The order of the low levels of He₂H₂⁴⁺ (line with spacings R, 2R and R, R = 1.5 bohr)

Two electrons move in the continuum around fixed nuclei: H(1), He(1), He(2) and H(2) lie on a line in that order, with spacings R, 2R and R, where R = 1.5. In atomic units Ĥ = h₁ + h₂ + 1/r₁₂, with h = −∇²/2 − 1/r_H(1) − 2/r_He(1) − 2/r_He(2) − 1/r_H(2). Energies omit the nuclear repulsion, 2·2/1.5 + 4/3 + 2·2/4.5 + 1/6 ≈ 5.056. The point group is D∞h, of whose rotations about the z axis only multiples of 45° are used to sort the states. Levels are numbered 1¹Σg⁺, 2¹Σg⁺, … in each sector. How much of their order can be proved?

Bounds are rounded outwards (lower ones down, upper ones up). Gaps come from the printed numbers.

The states of h below −0.94 are counted by the eigenvalues above 1 of its Birman–Schwinger kernel. Expanding that in 2024 Sturmians, with a bound on the rest, shows that eigenvalue number 24 is at most 0.978, so there are only 23: 5×σg + 4×σu + 3×πu + 2×πg + δg + δu. Gaussian orbitals |i⟩ approximate those, and 2×σg + 3×σu + 2×πu + πg more allow for correlation. Bounds on their residuals prove h ≥ Σ eᵢ|i⟩⟨i| − 0.94(1 − P), where P projects on all 34. These are the main ones used below, with their radius about the centre of charge, their mean inverse distance from each kind of centre (which shows where they sit) and their e:

orbital | √⟨r²⟩ | ⟨1/r_H(1)⟩ | ⟨1/r_He(1)⟩ | e
1σg | 1.75 | 0.46 | 1.15 | −3.591
1σu | 1.80 | 0.47 | 1.18 | −3.535
2σg | 2.52 | 0.61 | 0.53 | −2.178
2σu | 3.06 | 0.72 | 0.52 | −2.014
1πu | 2.3 | 0.34 | 0.49 | −1.838
3σg | 2.6 | 0.40 | 0.60 | −1.758
1πg | 2.7 | 0.38 | 0.48 | −1.626

Without repulsion a configuration has its bare energy, the sum of its e. A state with an electron outside P is only known to lie above −3.591 − 0.94 = −4.531, a ceiling on every bound from these orbitals. Bazley's projection restores part of the repulsion: by Cauchy–Schwarz, 1/r₁₂ is at least the operator that is (Q r₁₂ Q)⁻¹ on a set Q of configurations and 0 elsewhere, so that replacement lowers every level. Here Q holds all 1156 products, and the true Ĥ in the same space gives upper bounds (57 s). Each gap is relative to the level's distance below the one-electron ion at −3.591.

level | leading configuration (uncertified) | its bare energy | lower | upper | gap
1¹Σg⁺ | (1σg)² 57% | −3.591 − 3.591 = −7.182 | −6.810 | −6.807 | 0.093%
1³Σu⁺ | 1σg 1σu over 99% | −3.591 − 3.535 = −7.126 | −6.806 | −6.803 | 0.093%
1¹Σu⁺ | 1σg 1σu 93% | −3.591 − 3.535 = −7.126 | −6.097 | −6.012 | 3.5%
2¹Σg⁺ | (1σu)² 53% | −3.535 − 3.535 = −7.070 | −6.090 | −6.006 | 3.5%
1³Σg⁺ | 1σg 2σg 72% | −3.591 − 2.178 = −5.769 | −5.424 | −5.419 | 0.27%
2¹Σu⁺ | 1σu 2σg 53% | −3.535 − 2.178 = −5.713 | −5.392 | −5.385 | 0.39%
3¹Σg⁺ | 1σg 2σg 63% | −3.591 − 2.178 = −5.769 | −5.391 | −5.381 | 0.56%
2³Σu⁺ | 1σu 2σg 57% | −3.535 − 2.178 = −5.713 | −5.384 | −5.378 | 0.34%
3³Σu⁺ | 1σg 2σu 52% | −3.591 − 2.014 = −5.605 | −5.124 | −5.105 | 1.3%
2³Σg⁺ | 1σu 2σu 62% | −3.535 − 2.014 = −5.549 | −5.103 | −5.085 | 1.2%
1³Πu | 1σg 1πu 84% | −3.591 − 1.838 = −5.429 | −5.059 | −5.054 | 0.34%
1¹Πu | 1σg 1πu 78% | −3.591 − 1.838 = −5.429 | −5.040 | −5.033 | 0.49%
3¹Σu⁺ | 1σu 2σg 40% | −3.535 − 2.178 = −5.713 | −5.036 | −4.996 | 2.8%
4¹Σg⁺ | 1σu 2σu 37% | −3.535 − 2.014 = −5.549 | −5.034 | −5.000 | 2.4%
1¹Πg | 1σu 1πu 68% | −3.535 − 1.838 = −5.373 | −5.022 | −5.018 | 0.28%
1³Πg | 1σu 1πu 73% | −3.535 − 1.838 = −5.373 | −5.016 | −5.012 | 0.28%
3³Σg⁺ | 1σg 3σg 83% | −3.591 − 1.758 = −5.349 | −4.936 | −4.923 | 0.98%
4³Σu⁺ | 1σu 3σg 88% | −3.535 − 1.758 = −5.293 | −4.893 | −4.881 | 0.93%
5¹Σg⁺ | 1σg 3σg 50% | −3.591 − 1.758 = −5.349 | −4.845 | −4.794 | 4.2%
4¹Σu⁺ | 1σu 3σg 59% | −3.535 − 1.758 = −5.293 | −4.815 | −4.771 | 3.7%
2³Πg | 1σg 1πg 68% | −3.591 − 1.626 = −5.217 | −4.770 | −4.756 | 1.2%
2³Πu | 1σu 1πg 77% | −3.535 − 1.626 = −5.161 | −4.738 | −4.725 | 1.1%

The same calculation puts every other level at −4.723 or above, so exactly 9·1 + 2·2 + 7·3 + 4·6 = 58 states lie lower, counting each level's spin and spatial degeneracy. The proved order is 1¹Σg⁺ < 1³Σu⁺ < {1¹Σu⁺, 2¹Σg⁺} < 1³Σg⁺ < {2¹Σu⁺, 3¹Σg⁺, 2³Σu⁺} < 3³Σu⁺ < 2³Σg⁺ < 1³Πu < {1¹Πu, 3¹Σu⁺, 4¹Σg⁺, 1¹Πg, 1³Πg} < 3³Σg⁺ < 4³Σu⁺ < {5¹Σg⁺, 4¹Σu⁺} < 2³Πg < 2³Πu, with chains of overlapping enclosures in braces. Within braces, 2¹Σu⁺ lies below 2³Σu⁺; 1¹Πu lies below 1¹Πg; 1¹Πg lies below 1³Πg. Repulsion puts 4³Σu⁺ below 5¹Σg⁺, although 1σu 3σg starts 0.056 above 1σg 3σg.

Separate Temple–Lehmann bounds with correlated Gaussians narrow 1¹Σg⁺ to [−6.80723665, −6.80722957], 1³Σu⁺ to [−6.80346535, −6.80346156], 1¹Σu⁺ to [−6.0224838, −6.0224539] and 2¹Σg⁺ to [−6.01613, −6.01601]. That sharpens the order to 1¹Σg⁺ < 1³Σu⁺ < 1¹Σu⁺ < 2¹Σg⁺ < 1³Σg⁺ < {2¹Σu⁺, 3¹Σg⁺, 2³Σu⁺} < 3³Σu⁺ < 2³Σg⁺ < 1³Πu < {1¹Πu, 3¹Σu⁺, 4¹Σg⁺, 1¹Πg, 1³Πg} < 3³Σg⁺ < 4³Σu⁺ < {5¹Σg⁺, 4¹Σu⁺} < 2³Πg < 2³Πu. Within braces, 2¹Σu⁺ lies below 2³Σu⁺; 1¹Πu lies below 1¹Πg; 1¹Πg lies below 1³Πg.

Where one configuration makes up at least half of both a triplet and a singlet of the same symmetry, the best of these enclosures test Hund's rule. The means are those of the pure configuration in each spin:

configuration | levels | ⟨r₁₂⟩ | ⟨1/r₁₂⟩ | singlet − triplet | lower level
1σg 1σu | 1³Σu⁺, 1¹Σu⁺ | 3.25, 1.09 | 0.326, 1.25 | [0.78097776, 0.78101145] | triplet
1σg 2σg | 1³Σg⁺, 3¹Σg⁺ | 2.79, 2.65 | 0.455, 0.567 | [0.028, 0.043] | triplet
1σu 2σg | 2³Σu⁺, 2¹Σu⁺ | 2.85, 2.63 | 0.466, 0.551 | [−0.014, −0.001] | singlet
1σg 1πu | 1³Πu, 1¹Πu | 2.73, 2.58 | 0.441, 0.508 | [0.014, 0.026] | triplet
1σu 1πu | 1³Πg, 1¹Πg | 2.71, 2.67 | 0.445, 0.494 | [−0.010, −0.002] | singlet
1σg 3σg | 3³Σg⁺, 5¹Σg⁺ | 2.89, 2.85 | 0.425, 0.536 | [0.078, 0.142] | triplet
1σu 3σg | 4³Σu⁺, 4¹Σu⁺ | 2.93, 2.87 | 0.418, 0.539 | [0.066, 0.122] | triplet